²⁴Ne in the d5/2–s1/2–d3/2 shell model with a surface delta force, spin 2

²⁴Ne is modelled as two protons and six neutrons outside an inert ¹⁶O core, in the finite basis of the orbits 0d5/2, 1s1/2 and 0d3/2 at ε = 0, 0.9 and 5.1 MeV. They interact only through the surface delta force −4πA δ(Ω₁₂), with all radial integrals set to 1 and A = 0.7 MeV. Bound E, the lowest of the 1,320 levels with spin I = 2.

Bounds are rounded outwards (lower ones down, upper ones up). Gaps come from the printed numbers, and each set of other percentages is rounded to sum to 100%, counting any unlisted rest.

Diagonal elements of the interaction V, in MeV:
d5/2–d5/2, J = 0…5: −2.10, −1.14, −0.48, −0.64, −0.20, −1.00
d5/2–s1/2, J = 2, 3: −0.56, −1.40 (T = 0) and −0.84, 0 (T = 1)
d5/2–d3/2, J = 1…4: −2.52, −1.00, −0.52, −1.00 (T = 0) and 0, −0.24, 0, −0.80 (T = 1)
s1/2–s1/2, J = 0, 1: −0.70, −0.70
s1/2–d3/2, J = 1, 2: −1.40, −0.84 (T = 0) and 0, −0.56 (T = 1)
d3/2–d3/2, J = 0…3: −1.40, −0.84, −0.28, −0.84
Between J = 0 pairs in d5/2, s1/2, d3/2, V ≈ [−2.10, −1.21, −1.71; −1.21, −0.70, −0.99; −1.71, −0.99, −1.40].

Average over all determinants of protons (d5/2)², neutrons (d5/2)⁶. Pair counts times means of the unrounded V, isospin 0 then 1, are 7·(−0.900) + 21·(−0.420) for d5/2–d5/2. With Σε = 0, this centroid, taken without regard to spin, is −15.12.

H is the sum over 28 pairs of V + (ε₁ + ε₂)/7, whose lowest eigenvalues, with their (J, T), are at least −3.765 (0, 1), −3.708 (1, 0), −2.227 (3, 0) and −2.000 (2, 1). So E ≥ 28·(−3.765) ≥ −105.42. By Yang's bound one pair state holds at most 8·18/(2·24) = 3 pairs, so filling the multiplets gives E ≥ 9·(−3.765) + 9·(−3.708) + 10·(−2.227) ≥ −89.53.

Minimizing ⟨H⟩ over two-body density matrices that obey necessary conditions gives a lower bound. Coupled to good angular momentum, the matrix has 63 entries, with ⟨I²⟩ = 6 (which fixes the spin only on average) and ⟨T²⟩ ≥ 6. D, Q and G require ⟨O†O⟩ ≥ 0 for O = aa, a†a† and a†a, and T1 and T2 require ⟨O†O + OO†⟩ ≥ 0 for a†a†a† and a†a†a, in blocks labelled by the rank and isospin of O. Where a row's optimum clearly violates a block not yet imposed, one is named. The last row gives up isospin averaging, to fix exactly Z = 2 valence protons.
conditions | blocks, largest size | E ≥ | gap | violated eigenvalue | time
D | 10, 5 | −68.70 | 909% | G(1, 0): −3.2 | 40 ms
DQ | 20, 5 | −68.67 | 908% | G(1, 0): −3.0 | 70 ms
DG | 22, 8 | −28.35 | 149% | T2(5/2, 1/2): −0.20 | 0.1 s
DQG | 32, 8 | −28.35 | 149% | T2(5/2, 1/2): −0.20 | 0.1 s
+T1 | 45, 22 | −27.42 | 132% | T2(3/2, 1/2): −0.16 | 0.2 s
+T2 | 60, 66 | −24.10 | 69% | – | 0.8 s
+sharp Z | 64, 130 | −21.83 | 26% | – | 15 s
From above, diagonalization (6,303 states, 0.5 s) gives −20.43. So −21.83 ≤ E ≤ −20.43 MeV, with the lower bound from the +sharp Z row, whose own certificate isn't printed. Gaps to that upper bound are shares of 5.31 MeV, the trial state's gain below the centroid.

In the trial state, the DQG certificate's squares make up its gap of 7.92 MeV (G 65%, D 35%). Of its 12 G blocks, these matter most. Listed, from unrounded values, are the lowest eigenvalue at the DQ optimum, the MeV lost if the block is dropped, its squares' value in the trial state, and the main transitions in its leading square.
block | eigenvalue | loss | value | transitions
(3, 0) | −1.46 | 4.6 | 1.10 | 26% s1/2→d5/2, 25% d3/2→d5/2, 23% d5/2→s1/2
(1, 0) | −3.00 | 4.2 | 0.35 | 62% d3/2→d5/2, 19% d3/2→d3/2, 9% s1/2→s1/2
(2, 1) | −0.31 | 1.9 | 2.11 | 36% d3/2→s1/2, 20% s1/2→d5/2, 15% d3/2→d3/2
(2, 0) | −1.61 | 1.6 | 0.70 | 58% d3/2→d5/2, 23% d3/2→s1/2, 7% s1/2→d3/2
(1, 1) | −0.82 | 0.74 | 0.84 | 66% d3/2→d5/2, 12% d5/2→d5/2, 8% s1/2→s1/2

The orbits' occupations (uncertified), and the number of pairs in the fullest J = 0 isotriplet:
optimum | d5/2 | s1/2 | d3/2 | pairs
DQ | 4.34 | 2.00 | 1.66 | 17.49
DQG | 5.51 | 1.75 | 0.74 | 2.51
+T1 | 5.21 | 1.61 | 1.18 | 2.00
+T2 | 5.87 | 1.54 | 0.58 | 1.79
diagonalization | 6.12 | 1.51 | 0.37 | 1.66

With ⟨H⟩ ≤ −20.43 added, the last rung proves that the lowest state has, on average, 4.76 to 7.42 nucleons in d5/2, 0.32 to 2.69 in s1/2 and 0.03 to 1.26 in d3/2. So d5/2 holds at least 0.58 fewer than the 8 of simple filling.